The 3dσ level of NeF¹⁸⁺ at R = 0.6 bohr

An electron in ℝ³ has H = −½Δ − 10/r_A − 9/r_B in atomic units, with A and B fixed 0.6 apart. In ξ = (r_A+r_B)/0.6 and η = (r_B−r_A)/0.6, 3dσ has axial angular momentum m = 0, no node in ξ and 2 nodes in η. We enclose the 3dσ eigenvalue E.

Bounds are rounded outwards (lower ones down, upper ones up). Gaps and percentages come from the printed numbers, unless stated otherwise.

At R = 0 the level is the 3d state of charge 19, at −361/18. 1sσ, 2pσ and 3dσ never cross, so at large R they end at −50 (n = 1 on A), −81/2 (n = 1 on B) and −25/2 (n = 2 on A), 3dσ with parabolic numbers n₁ = 0, n₂ = 1.

With E = −(50/9)p², 2r_Ar_B(H−E) splits into
X = −∂(ξ²−1)∂ + p²(ξ²−1) − 11.4ξ on ξ > 1 and Y = −∂(1−η²)∂ + p²(1−η²) − 0.6η on |η| < 1.
Let α be X's lowest eigenvalue, and β Y's third. Both grow with p, and they cancel at the p of 3dσ. So any p and λ with α ≥ λ ≥ −β prove E ≥ −(50/9)p², and the reverse inequalities prove the reverse.

For a lower bound take p = 2.26 and λ = −8.7, and put ν = 11.4/2p = 285/113 and x = 4.52(ξ−1). Expand in Laguerre functions, f = e^(−x/2) Σ cₖLₖ(x). X is the diagonal 9.04(k+1/2) − ν(ν−1) − 11.4, plus D†D with D = x d/dx + x/2 − 172/113. D†D is a sum of squares that link neighbouring k. Dropping the squares that reach k ≥ 2 can only lower X + 8.7. It leaves a diagonal tail ≥ 16.0 and this form, exact in the proof and rounded here:
−2.019c₀² + 7.021c₁² + (1.522c₀ + c₁)².
Gaussian elimination, here and below on the exact form, gives the pivots 0.298 (c₀), 0.243 (c₁). Each negative one counts an eigenvalue under λ, and with no negative pivot, α ≥ −8.7.

On series Σ (2l+1)uₗPₗ(η) of Legendre polynomials, Y − 8.7 has the form Σ [(2l+1)(l²+l−9.3)uₗ² + 0.6(l+1)(uₗ−uₗ₊₁)² + 5.1076(l+1)(l+2)(uₗ−uₗ₊₂)²/(2l+3)]. Dropping the squares that reach l ≥ 6 leaves a tail ≥ 32.7 and this symmetric 6×6 band matrix:
l | diagonal | to l+1 | to l+2 | pivot
0 | −5.295 | −0.6 | −3.405 | −5.29
1 | −13.97 | −1.2 | −6.129 | −13.9
2 | −1.339 | −1.8 | −8.756 | 0.898
3 | 40.58 | −2.4 | −11.35 | 41.0
4 | 110.5 | −3 | – | 18.5
5 | 242.1 | – | – | 236
With 2 negative pivots, β ≥ 8.7 and E ≥ −(50/9)(2.26)² ≥ −28.38.

For an upper bound keep every square, but set the coefficients with k ≥ 2 or l ≥ 6 to zero, which can only raise α and β. At p = 2.24, λ = −8.7 and ν = 285/112, X + 8.7 gives
−2.151c₀² + 6.809c₁² + (1.545c₀ + c₁)² + (0.5446c₁)²,
which is about −0.48 at (c₀, c₁) = (4, −1), so α < −8.7. Y − 8.7 gives Σ [(2l+1)(l²+l−9.3)uₗ² + 0.6(l+1)(uₗ−uₗ₊₁)² + 5.0176(l+1)(l+2)(uₗ−uₗ₊₂)²/(2l+3)]:
l | diagonal | to l+1 | to l+2 | pivot
0 | −5.355 | −0.6 | −3.345 | −5.35
1 | −14.08 | −1.2 | −6.021 | −14.0
2 | −1.553 | −1.8 | −8.602 | 0.585
3 | 40.27 | −2.4 | −11.15 | 39.3
4 | 124.0 | −3 | – | −16.8
5 | 261.7 | – | – | 264
With 3 negative pivots, β < 8.7 and E < −27.87.

Keeping N Laguerre and L Legendre terms, and tuning p, gives these bounds on E. The spreads are the distances between the two bounds on α, and on β, at the true p.
N | L | α spread | β spread | lower | upper | gap/(−E) | time
0 | 0 | – | – | −68.4 | none | – | 4 ms
2 | 4 | 0.01 | 2 | −35.1 | −27.7 | 26% | 8 ms
2 | 6 | 0.01 | 0.01 | −28.243 | −28.148 | 0.34% | 8 ms
3 | 8 | 2×10⁻⁵ | 2×10⁻⁵ | −28.15777 | −28.15761 | 0.00057% | 6 ms
4 | 10 | 3×10⁻⁷ | 6×10⁻⁹ | −28.1576407 | −28.1576393 | 5.0×10⁻⁶% | 9 ms
The first row, with no squares, solves 2p + 5.7/p − 32.49/p² = 6. With long cuts but one whole group of squares omitted, the bound is −54.5 without p²(1−η²) (94% too low), −34.4 without D†D (22% too low) and −30.6 without 0.6(1−η) (8.7% too low).

Uncertified, the eigenfunctions of X and Y for 3dσ have ⟨ξ⟩ = 1.319, ⟨ξ²⟩ = 1.834, ⟨η⟩ = 0.008 and ⟨η²⟩ = 0.401. So ⟨1/r_A⟩ = (10/3)(1.319 + 0.008)/(1.834 − 0.401) = 3.09, ⟨1/r_B⟩ = (10/3)(1.319 − 0.008)/(1.834 − 0.401) = 3.05. Their unrounded values give ⟨−½Δ⟩ = 30.2 and, by the virial theorem, dE/dR = −3.4.

Going through the united atom's n = 3 shell, cuts that reach a gap of 0.01% before rounding give:
level | ξ, η nodes | p | N | L | E
3sσ | 2, 0 | 1.5 | 5 | 5 | [−12.363, −12.362]
3pσ | 1, 1 | 1.9 | 3 | 6 | [−20.545, −20.544]
3pπ | 1, 0 | 1.6 | 3 | 5 | [−14.349, −14.347]
3dσ | 0, 2 | 2.3 | 3 | 7 | [−28.158, −28.157]
3dπ | 0, 1 | 1.9 | 3 | 6 | [−20.591, −20.590]
3dδ | 0, 0 | 1.7 | 3 | 5 | [−16.163, −16.162]
This proves 3dσ < 3dπ < 3pσ < 3dδ < 3pπ < 3sσ.